Lowest level of a dodecomino with attractive walls

· A B ·
C D E F
G H I J
K L · ·

In the union of these 12 unit squares, a particle has the energy ∫|∇ψ|² + ∮αψ², so that ∂ψ/∂n + αψ = 0 on the boundary. Here α = −1 on every wall. Bound the lowest eigenvalue λ, in the continuum. Then bound the probabilities of some well-occupied squares.

Bounds, including those on probabilities, are rounded outwards (lower ones down, upper ones up). Gaps and the probabilities' ranges come from the printed bounds.

A constant ψ gives λ ≤ (−1×16)/12 = −4/3. Along a straight run of squares, the energy per unit probability is at least the lowest level of an interval with the same length and end coefficients.

direction | runs | length | α at the ends | level ≥
along x | AB, KL | 2 | −1, −1 | −1.4393
along x | CDEF, GHIJ | 4 | −1, −1 | −1.0665
along y | ADHL | 4 | −1, −1 | −1.0665
along y | BEI, CGK | 3 | −1, −1 | −1.1691
along y | FJ | 2 | −1, −1 | −1.4393

No square's two runs are cheaper than B's, so slicing gives λ ≥ −2.6084.

From above, try a piecewise bilinear ψ with these corner values:

 · 14  8 16  ·
10  5  3  6 18
 5  2  2  4 10
 6  3  4  7 19
15  8 13  ·  ·

Summed over A to L, ∫|∇ψ|² = (406 + 544 + 196 + 34 + 52 + 672 + 60 + 16 + 76 + 738 + 460 + 364)/6 = 603 and ∫ψ² = (2224 + 2716 + 1186 + 340 + 532 + 3576 + 606 + 280 + 688 + 3960 + 2530 + 1942)/36 = 1715/3. The integral of ψ² is 5633/3 where α = −1. So λ ≤ −3824/1715 ≤ −2.229.

Hersch's method gives each shared edge its own number p, and adds p∫ψ² over that edge to the energy on one side and −p∫ψ² on the other, which changes nothing in total. Each square then separates into intervals with these Robin coefficients at their ends (α at walls), and λ is at least the lowest square's level. The table gives each interval's two coefficients and its ground state, with rounded constants and coordinates measured within the square, and adds up the exact levels, each rounded down.

square | x ends: ground state | y ends: ground state | level ≥
A | (−1, −0.077): cosh(1.22(1−x) − 0.063) | (1.099, −1): sinh(0.985y + 1.5) | −1.4877 − 0.9699 = −2.4576
B | (0.077, −1): cosh(1.18x + 0.065) | (0.808, −1): cosh(1.03y + 1.1) | −1.3936 − 1.0637 = −2.4573
C | (−1, 0.576): cosh(1.07(1−x) + 0.60) | (0.238, −1): cosh(1.14y + 0.21) | −1.1515 − 1.3061 = −2.4576
D | (−0.576, −0.174): cosh(0.923(1−x) − 0.19) | (0.069, −1.099): cosh(1.27y + 0.055) | −0.8515 − 1.6060 = −2.4575
E | (0.174, −1.005): cosh(1.16x + 0.15) | (−0.038, −0.808): cosh(1.05y − 0.036) | −1.3500 − 1.1065 = −2.4565
F | (1.005, −1): sinh(0.999x + 2.9) | (−0.032, −1): cosh(1.21y − 0.026) | −0.9985 − 1.4590 = −2.4575
G | (−1, 0.272): cosh(1.14(1−x) + 0.24) | (−0.751, −0.238): cosh(1.08(1−y) − 0.22) | −1.2888 − 1.1685 = −2.4573
H | (−0.272, −0.295): cosh(0.771x − 0.37) | (−1.181, −0.069): cosh(1.36(1−y) − 0.051) | −0.5950 − 1.8627 = −2.4577
I | (0.295, −0.884): cosh(1.02x + 0.30) | (−1, 0.038): cosh(1.19(1−y) + 0.032) | −1.0414 − 1.4164 = −2.4578
J | (0.884, −1): cosh(1.02x + 1.3) | (−1, 0.032): cosh(1.19(1−y) + 0.027) | −1.0376 − 1.4200 = −2.4576
K | (−1, 0.113): cosh(1.17(1−x) + 0.097) | (−1, 0.751): cosh(1.04(1−y) + 0.91) | −1.3731 − 1.0841 = −2.4572
L | (−0.113, −1): cosh(1.23x − 0.092) | (−1, 1.181): sinh(0.973(1−y) + 1.2) | −1.5113 − 0.9463 = −2.4576

Hence λ ≥ −2.4578, set by I. Subdividing tightens this. Each row below uses the optimal p on its grid for the lower bound, and Rayleigh–Ritz with piecewise biquadratic functions for the upper one. Graded parts grow as 1:3:5:… from both ends.

parts per side | numbers p | functions | lower | upper | gap/(−upper) | time
1 | 16 | 65 | −2.4574 | −2.4514 | 0.24% | 8 ms
2 equal | 80 | 225 | −2.4556 | −2.4540 | 0.065% | 30 ms
4 graded | 352 | 833 | −2.45479 | −2.45435 | 0.018% | 0.1 s
8 graded | 1472 | 3201 | −2.45454 | −2.45442 | 0.0049% | 0.2 s
16 graded | 6016 | 12545 | −2.454459 | −2.454431 | 0.0011% | 0.8 s

Add a potential ±v where the ground state has probability P. As a trial state it gives λ(±v) ≤ λ ± vP, so with λ ≤ −2.454431, Hersch's lower bounds on λ(+v) and λ(−v) confine P.

place | v | λ(+v) ≥ | λ(−v) ≥ | proved range of P | best trial state
J | 0.01 | −2.452657 | −2.456365 | 17.7% to 19.4% | 18.6%
F | 0.01 | −2.452763 | −2.456244 | 16.6% to 18.2% | 17.4%
B | 0.01 | −2.453182 | −2.455811 | 12.4% to 13.8% | 13.2%
K | 0.01 | −2.453252 | −2.455776 | 11.7% to 13.5% | 12.6%